Grand potential of free fermions on the Lieb lattice with two types of bond at T = 1/2

The infinite Lieb lattice has sites A, B and C in each cell (r₁,r₂). With a bare letter meaning cell 0, the bonds of type 1 are the translates of A–B and A–C; those of type 2 are the translates of A–B(−1,0) and A–C(0,−1). Spinless fermions hop with the one-particle matrix h, whose elements are −2 on type 1 and −1 on type 2, with site energies 1 on A and −1 on B, C measured from the chemical potential. With Boltzmann's constant 1, bound W = −1/6 − T ln 2 − Ω, where Ω is the grand potential per site.

Bounds are rounded outwards (lower ones down, upper ones up), and the gaps between them come from the printed numbers.

Over h's eigenvalues ε, Ω = ⟨ε⟩/2 − T⟨ln 2cosh(ε/2T)⟩. So W is the mean of g(x) = (1/2) ln cosh(√x) over the spectrum of x = h². As a sum of T ln(1 + x/ν²) over Matsubara frequencies ν, g has derivatives of alternating sign. The absolute entries of h map the site weights (3, 2, 2) to (15, 11, 11), at most 11/2 times as much, so x ≤ 121/4. The site energies anticommute with the hopping, so x ≥ 1.

Summing the squares in a row of hᵏ gives the diagonal of h²ᵏ.
At A, h²: 2×2² + 3×1² = 11; h⁴: 11² + 4×2² = 137; h⁶: 2×24² + 2×15² + 11² + 6×4² + 10×2² = 1859; h⁸: 137² + 4×44² + 4×8² + 4×4² = 26833.
At B and C, h²: 2² + 2×1² = 6; h⁴: 6² + 4² + 4×2² + 1² = 69; h⁶: 24² + 15² + 6² + 4×4² + 7×2² + 1² = 930; h⁸: 69² + 56² + 4×34² + 20² + 2×10² + 2×8² + 10×4² + 2×2² = 13417.

For k = 0, 1, …, the moments mₖ = ⟨xᵏ⟩ begin 1, 23/3, 275/3, 3719/3, 17889, 270461, 12712883/3, 68269645. The means of (121/4 − x)xᵏ begin 271/12, 561/4, 6133/4, 235331/12, 1082725/4, 47325811/12. Those of (x − 1)xᵏ begin 20/3, 84, 1148, 49948/3, 252572, 11901500/3, and with both factors 353/3, 1393, 54233/3, 753211/3.

A Gauss, Radau or Lobatto rule replaces the spectrum by a few weighted nodes with the same moments up to order K, fixing none, one or both ends of x's range as nodes. The others are the roots of a polynomial that is orthogonal under the weight which vanishes at those ends. The rule integrates a Hermite interpolant of g, whose remainder has one sign, so rules with a node at 1 give lower bounds and the others upper bounds.
K = 1: Lobatto gives (271/351) g(1) + (80/351) g(121/4) ≈ 0.167 + 0.548, so W ≥ 0.715.
   Gauss gives g(23/3), so W ≤ 1.040.
K = 2: Radau gives (37/87) g(1) + (50/87) g(63/5) ≈ 0.092 + 0.821, so W ≥ 0.913.
   Radau gives 0.9394 g(1683/271) + 0.06058 g(121/4) ≈ 0.848 + 0.146, so W ≤ 0.994.
K = 3: Lobatto gives 0.40092 g(1) + 0.5896505 g(4179/353) + 0.0094265 g(121/4) ≈ 0.08696 + 0.81036 + 0.02266, so W ≥ 0.919.
   Gauss, from the roots of 37x² − 604x + 1239, gives 0.5430 g(2.406) + 0.456960 g(13.9184) ≈ 0.2449 + 0.6942, so W ≤ 0.940.
K = 4: Radau, from the roots of 21x² − 512x + 2835, gives (313/879) g(1) + 0.3950 g(8.502) + 0.248895 g(15.8793) ≈ 0.07723 + 0.43956 + 0.40969, so W ≥ 0.9264.
   Radau, from the roots of 269205x² − 4101148x + 7192359, gives 0.5006 g(2.022) + 0.49610 g(13.212) + 0.003301 g(121/4) ≈ 0.1966 + 0.7299 + 0.0079, so W ≤ 0.9344.
K = 5: Lobatto, from the roots of 105013x² − 2452736x + 12903155, gives 0.35113 g(1) + 0.361174 g(8.00272) + 0.287156 g(15.3538) + 0.0005365 g(121/4) ≈ 0.076157 + 0.386320 + 0.463131 + 0.001289, so W ≥ 0.9268.
   Gauss, from the roots of 313x³ − 8649x² + 61391x − 65855, gives 0.399555 g(1.299) + 0.412328 g(9.784) + 0.188117 g(16.55) ≈ 0.1087 + 0.5024 + 0.3175, so W ≤ 0.9286.

Gaps are relative to the last row's midpoint, W ≈ 0.928, and some odd K are skipped.
K | W ≥ | W ≤ | gap/W
6 | 0.92743 | 0.92817 | 0.080%
7 | 0.92746 | 0.92762 | 0.017%
8 | 0.927509 | 0.927580 | 0.0077%
10 | 0.9275166 | 0.9275233 | 0.00072%
12 | 0.92751729 | 0.92751794 | 7.0×10⁻⁵%
These rules and 20 exact moments took 0.1 s. The high-temperature series begins 23/12 − 275/72 + 3719/270 − 101371/1680 ≈ −48.47, with growing terms. At K = 8, knowing only x ≤ 121/2 gives W ≤ 0.927598, and having no ceiling W ≤ 0.927618, which multiply the gap by 1.3 and 1.5. A floor of 0 in place of 1 gives W ≥ 0.927335, which multiplies it by 3.5.

The derivatives of ½√x tanh(√x/2T) and of √x alternate too. At K = 12, the first gives the energy −1.3731313 ≤ ⟨H − μN⟩ ≤ −1.3731269 per site, hence for the entropy s = (⟨H − μN⟩ − Ω)/T, 0.135252 ≤ s ≤ 0.135263. The second gives −1.418462 ≤ Ω ≤ −1.418450 at T = 0.